Lehmann's bounds on three ¹Σ⁺ levels of BLi⁶⁺ at R = 0.4 bohr

Two electrons move in the continuum around fixed nuclei: B and Li are a distance R apart, where R = 0.4. In atomic units Ĥ = h₁ + h₂ + 1/r₁₂, with h = −∇²/2 − 5/r_B − 3/r_Li. Energies omit the nuclear repulsion, 15/0.4 = 37.5. The point group is C∞v, of whose rotations about the z axis only multiples of 45° are used to sort the states. In the sector ¹Σ⁺ (totally symmetric), the levels are E₀ ≤ E₁ ≤ …, with each multiplet counted once. Enclose the lowest few together.

Energy bounds are rounded outwards (lower ones and ρ down, upper ones up), and certified gaps are rounded up. Heights above E₀ and their percentages come from the printed bounds.

The states of h below −1.62 are counted by the eigenvalues above 1 of its Birman–Schwinger kernel. Expanding that in 1300 Sturmians, with a bound on the rest, shows that eigenvalue number 31 is at most 0.92, so there are only 30: 10×σ + 6×π + 3×δ + φ. Gaussian orbitals |i⟩ approximate those, and 3×π + 3×σ + δ more allow for correlation. Bounds on their residuals prove h ≥ Σ eᵢ|i⟩⟨i| − 1.62(1 − P), where P projects on all 41. These are the main ones used below, with their radius about the centre of charge, their mean inverse distance from each kind of centre (which shows where they sit) and their e:

orbital | √⟨r²⟩ | ⟨1/r_B⟩ | ⟨1/r_Li⟩ | e
1σ | 0.330 | 4.94 | 3.04 | −20.438
2σ | 0.577 | 2.47 | 3.04 | −9.822
3σ | 1.02 | 1.51 | 1.22 | −6.271
4σ | 1.5 | 0.98 | 1.09 | −3.970
5σ | 1.3 | 0.95 | 0.96 | −3.679
6σ | 2.1 | 0.73 | 0.64 | −3.011
7σ | 2.8 | 0.53 | 0.58 | −2.160

Without repulsion a configuration has its bare energy, the sum of its e. A state with an electron outside P is only known to lie above −20.438 − 1.62 = −22.058, a ceiling on every bound from these orbitals. Bazley's projection restores part of the repulsion: by Cauchy–Schwarz, 1/r₁₂ is at least the operator that is (Q r₁₂ Q)⁻¹ on a set Q of configurations and 0 elsewhere, so that replacement lowers every level.

Alone in Q, a configuration is lifted by 1/⟨r₁₂⟩, which is less than its true ⟨1/r₁₂⟩, while the others stay at their bare energies. The lowest few are:

sector | configuration | bare | ⟨r₁₂⟩ | bare + 1/⟨r₁₂⟩ | ⟨1/r₁₂⟩
¹Σ⁺ | (1σ)² | −20.438 − 20.438 = −40.876 | 0.4149 | −38.47 | 3.22
¹Σ⁺ | 1σ 2σ | −20.438 − 9.822 = −30.260 | 0.5497 | −28.44 | 2.54
¹Σ⁺ | 1σ 3σ | −20.438 − 6.271 = −26.709 | 0.9793 | −25.69 | 1.42
¹Σ⁺ | 1σ 4σ | −20.438 − 3.970 = −24.408 | 1.451 | −23.72 | 0.964
¹Σ⁺ | 1σ 5σ | −20.438 − 3.679 = −24.117 | 1.291 | −23.34 | 0.951
¹Σ⁺ | 1σ 6σ | −20.438 − 3.011 = −23.449 | 1.997 | −22.95 | 0.700
¹Σ⁺ | 1σ 7σ | −20.438 − 2.160 = −22.598 | 2.699 | −22.23 | 0.525

That projection supplies a ρ ≤ Eₙ. Take the lowest n Ritz functions ψ of K correlated Gaussians, with upper bounds λ and residuals r = (Ĥ − λ)ψ. If their matrix of (Ĥ − x)(Ĥ − ρ) has k negative eigenvalues, then at least k levels lie between x and ρ, so Eₙ₋ₖ > x. That is Lehmann's bound. Even with half its kinetic energy, h is certified to stay above −34. So with T the electrons' kinetic energy and any s > 0, Ĥ + c ≥ (T + s)/2 for c = 68 + s/2. Dividing the product by Ĥ + c gives a weighted bound, in which (ρ + c)μ takes the place of ‖r‖² when x is near λ, for a certified μ ≥ 2⟨r|(T + s)⁻¹|r⟩. For comparison, "one by one" estimates the gap from applying that to single functions from the top down, each taking as its ρ the better of the result for the level above and Bazley's bound on it.

¹Σ⁺ has 13·14/2 (σ⊗σ) + 9·10/2 (π⊗π) + 4·5/2 (δ⊗δ) + 1·2/2 (φ⊗φ) = 147 configurations. With Q made from the lowest orbitals:

orbitals | size of Q | E₀ ≥ | E₁ ≥ | E₂ ≥ | E₃ ≥
1 | 1 | −38.467 | −30.260 | −26.709 | −24.408
2 | 3 | −38.413 | −28.411 | −26.709 | −24.408
4 | 4 | −38.398 | −28.410 | −26.709 | −24.408
5 | 7 | −38.339 | −28.409 | −25.633 | −24.408
7 | 16 | −38.327 | −28.335 | −25.629 | −23.670
13 | 22 | −38.321 | −28.330 | −25.627 | −23.669
18 | 47 | −38.302 | −28.306 | −25.584 | −23.637
30 | 83 | −38.293 | −28.305 | −25.571 | −23.637
35 | 105 | −38.242 | −28.166 | −25.559 | −23.564
41 | 147 | −37.991 | −28.041 | −25.432 | −23.540

Take n = 3, ρ = −23.54, s = 20 and c = 78. In brackets is each Ritz value's gap to its weighted lower bound, with both rounded outwards:

K | λ₀ | λ₁ | λ₂ | seconds
12 | −37.518 (2.199) | −27.462 (8.261) | −25.189 (8.696) | 0.7
24 | −37.731 (0.396) | −27.785 (2.148) | −25.319 (2.803) | 1.4
48 | −37.767 (0.060) | −27.859 (0.365) | −25.364 (0.421) | 2.9
96 | −37.7730 (0.0063) | −27.871 (0.032) | −25.370 (0.049) | 8.2
192 | −37.77359 (0.00046) | −27.8728 (0.0025) | −25.3714 (0.0045) | 25
384 | −37.773636 (0.000047) | −27.87289 (0.00034) | −25.37154 (0.00050) | 100

At K = 384, the certified gaps compare with the estimates from the matrix's diagonal alone:

level | ‖r‖²/(ρ − λ) | unweighted gap | μ(ρ + c)/(ρ − λ) | weighted gap | one by one
E₀ | 4.06/14.233636 ≈ 0.29 | 0.29 | 1.20×10⁻⁵·54.46/14.233636 ≈ 4.6×10⁻⁵ | 0.000047 | 6.1×10⁻⁵
E₁ | 3.87/4.33289 ≈ 0.89 | 0.90 | 2.67×10⁻⁵·54.46/4.33289 ≈ 0.00034 | 0.00034 | 0.00056
E₂ | 3.70/1.83154 ≈ 2.0 | 2.1 | 1.64×10⁻⁵·54.46/1.83154 ≈ 0.00049 | 0.00050 | 0.00049

level | leading configurations (uncertified) | best enclosure | height above E₀
E₀ | (1σ)² 99% | [−37.773683, −37.773636] | —
E₁ | 1σ 2σ 98% | [−27.87323, −27.87289] | [9.900406, 9.900793] (±0.0020%)
E₂ | 1σ 3σ 97% | [−25.37204, −25.37154] | [12.401596, 12.402143] (±0.0022%)